Second-order bounds on the valence population of H in quartet TiH

TiH has a bond of 1.75 Å, with z pointing from Ti to H. Ĥ is the Coulomb Hamiltonian of 5 electrons (18 more are frozen) in 7 orbitals: 6σ² 7σ¹ 3π² of Hartree–Fock (ROHF) in def2-TZVP, and the 3 virtual combinations closest to the MINAO space. Its rounded integrals define a finite-basis problem, not the continuum one. Energies are in Eh, with totals counted from E(ROHF) = −848.934 Eh. The spin-averaged Fock levels are 6σ −0.363 (74% on H), 7σ −0.086 (89% on Ti), 3π −0.061 (100% on Ti), 1δ 0.182 (100% on Ti) and 8σ 0.281 (89% on Ti). Percentages are uncertified weights of orbitals on atoms and, below, of vectors in excitations i → a of the ROHF determinant (only the largest are listed).

ψ is the lowest of 60 ⁴A₂ states (in C₂v), and A is the valence population of H, the number of electrons in its atomic orbital. Operators are projected on these states. Atomic orbitals are the valence MINAO functions, projected on the active orbitals and Löwdin-orthogonalized. Enclose ⟨A⟩ in ψ with a width quadratic in the error of the trial states φ: Ritz vectors in the Hartree–Fock determinant's Krylov spaces. A sharp floor under the second level may be used. Bounds are rounded outwards. Widths are taken from the printed bounds; other table entries, intermediate steps and diagnostics use unrounded values.

As exceptions, shares of the width and ratios quoted in the text come from the printed numbers. The bound s on the sine of φ's angle to ψ is rounded up.

The one-electron matrix of A has the rounded eigenvalues 0 (×6), 1. Filling the unrounded ones from either end with 4 up spins and 1 down spin gives A₋ = 0 ≤ A ≤ A₊ = 2. The second ⁴A₂ level (67% 3π² → 1δ²), rounded down, is β = 0.029. A verified Cholesky factorization of Ĥ − β plus a rank-one term proves that only ψ lies below it (this step needs the whole matrix, and is not timed below). Let E and a be the means in φ, r = (Ĥ − E)φ, σ = ‖r‖ and f = (A − a)φ. By Temple and Eckart, the sine of φ's angle to ψ is at most s = σ/√(σ² + (β − E)²).

For x ⊥ φ, subtracting [Ĥ, |x⟩⟨φ| − |φ⟩⟨x|] from A leaves ⟨A⟩ unchanged since ψ is an eigenstate (the hypervirial theorem). In φ, the mean becomes a′ = a − 2⟨r, x⟩ and the spread ρ = ‖f − Kx‖, where K is Ĥ − E projected off φ. Splitting ψ along and across φ then puts ⟨A⟩ between a′ ∓ 2sρ + s²(A∓ − a′ ∓ 2σ‖x‖), and solving Kx ≈ f removes the term linear in s.

Krylov 8 has E = −0.0163 and σ = 0.002103, so s = 0.002103/√(0.002103² + 0.0453²) < 0.0465. It has a = 1.61489, ‖f‖ = 0.5312 and ⟨r, f⟩ = 3.93×10⁻⁵. On f, K has mean 0.30881 and root mean square 0.32742, so the best multiple is x = (0.30881/0.32742²) f = 2.88 f, with ρ = 0.5312×√(1 − (0.30881/0.32742)²) ≈ 0.177. With x minimizing ρ among m vectors f, Kf, …:
m | ms | ρ | ‖x‖ | a′ | 2sρ | lower | upper
0 | – | 0.531 | 0 | 1.61489 | 0.0493 | 1.56 | 1.67
1 | 0.3 | 0.177 | 1.53 | 1.61466 | 0.0164 | 1.594 | 1.632
2 | 0.8 | 0.0944 | 1.75 | 1.61473 | 0.00876 | 1.602 | 1.625
4 | 1 | 0.0246 | 1.96 | 1.61465 | 0.00228 | 1.6088 | 1.6178
8 | 2 | 0.00800 | 2.01 | 1.61450 | 0.000743 | 1.6102 | 1.6161
16 | 3 | 1.90×10⁻⁵ | 2.04 | 1.61451 | 1.77×10⁻⁶ | 1.6110 | 1.6154

At m = 16 the bounds are 1.61451 − 1.77×10⁻⁶ − 0.00215×(1.615 + 0.0086) and 1.61451 + 1.77×10⁻⁶ + 0.00215×(0.385 + 0.0086). The two terms in ρ are then 0.080% of the width, against 90% at m = 0. The last x is 30% 6σ → 7σ, 21% 6σ → 8σ and 16% 6σ 3π² → 1δ² 8σ, and its largest contributions to a′ − a are −0.0011 (7σ 3π² → 1δ² 8σ), 0.00053 (6σ → 7σ) and 0.00047 (7σ → 8σ).

Diagonalization gives 1.614504, from which these errors are counted. Each row uses the first m within 15% of its best width (before clipping to A's range), and the last column divides its width by 0.0365, the distance from ROHF's 1.6510 to the uncertified true 1.6145 (A₋ or A₊ marks a bound no better than that):
φ | dimension | σ | s | error of a | of the last a′ | width at m = 0 | m used | lower | upper | relative width
ROHF | 1 | 0.0468 | 0.850 | 0.037 | 0.011 | 2.0 | 4 | 0.2 | A₊ | 49
Krylov 2 | 2 | 0.0280 | 0.662 | 0.033 | 0.011 | 1.8 | 4 | 0.8 | 1.9 | 30
Krylov 4 | 4 | 0.0339 | 0.635 | −0.037 | 0.011 | 1.8 | 4 | 0.87 | 1.88 | 28
Krylov 6 | 6 | 0.00718 | 0.158 | −0.0022 | 3.6×10⁻⁵ | 0.39 | 8 | 1.571 | 1.628 | 1.6
Krylov 8 | 8 | 0.00210 | 0.0465 | 0.00038 | 6.3×10⁻⁶ | 0.11 | 16 | 1.6110 | 1.6154 | 0.12
Krylov 12 | 12 | 0.000189 | 0.00418 | 0.00018 | 6.9×10⁻⁸ | 0.0090 | 16 | 1.614475 | 1.614512 | 0.0010

From Krylov 2 to Krylov 12, s falls 160-fold, the plain width 200-fold and the corrected one 30000-fold. The ROHF value, 1.6510305, is first excluded by Krylov 6, and Krylov 12 proves that correlation in this space lowers ⟨A⟩ by 0.036518 to 0.036556. The net charge on H, 1 − ⟨A⟩, lies in [−0.614512, −0.614475]. Of the uncertified shift, −0.0365, changes of occupation (chiefly 6σ −0.008, 7σ −0.002, 3π −0.611, 1δ +0.611 and 8σ +0.010) supply −0.0052. The other −0.0313 is off-diagonal, A_pq times the density matrix, with its largest terms from 6σ–8σ (2×0.293×(−0.0485) ≈ −0.028), 7σ–8σ (2×0.118×(−0.0373) ≈ −0.0088) and 6σ–7σ (2×0.308×0.00963 ≈ 0.0059).

Changing Ti–H from 1.75 Å, with new orbitals, Krylov 12 gives:
Ti–H | ROHF | range | s | m | ρ | a′ | lower | upper
1.50 Å | 1.546 | [0, 2] | 0.0015 | 16 | 1.1×10⁻⁵ | 1.5020514 | 1.5020482 | 1.5020525
1.90 Å | 1.686 | [0, 2] | 0.0053 | 16 | 2.1×10⁻⁵ | 1.653289 | 1.653242 | 1.653299
2.10 Å | 1.715 | [0, 2] | 0.0068 | 16 | 2.4×10⁻⁵ | 1.686698 | 1.686619 | 1.686713

So ⟨A⟩ rises at each step from 1.50 Å to 2.10 Å.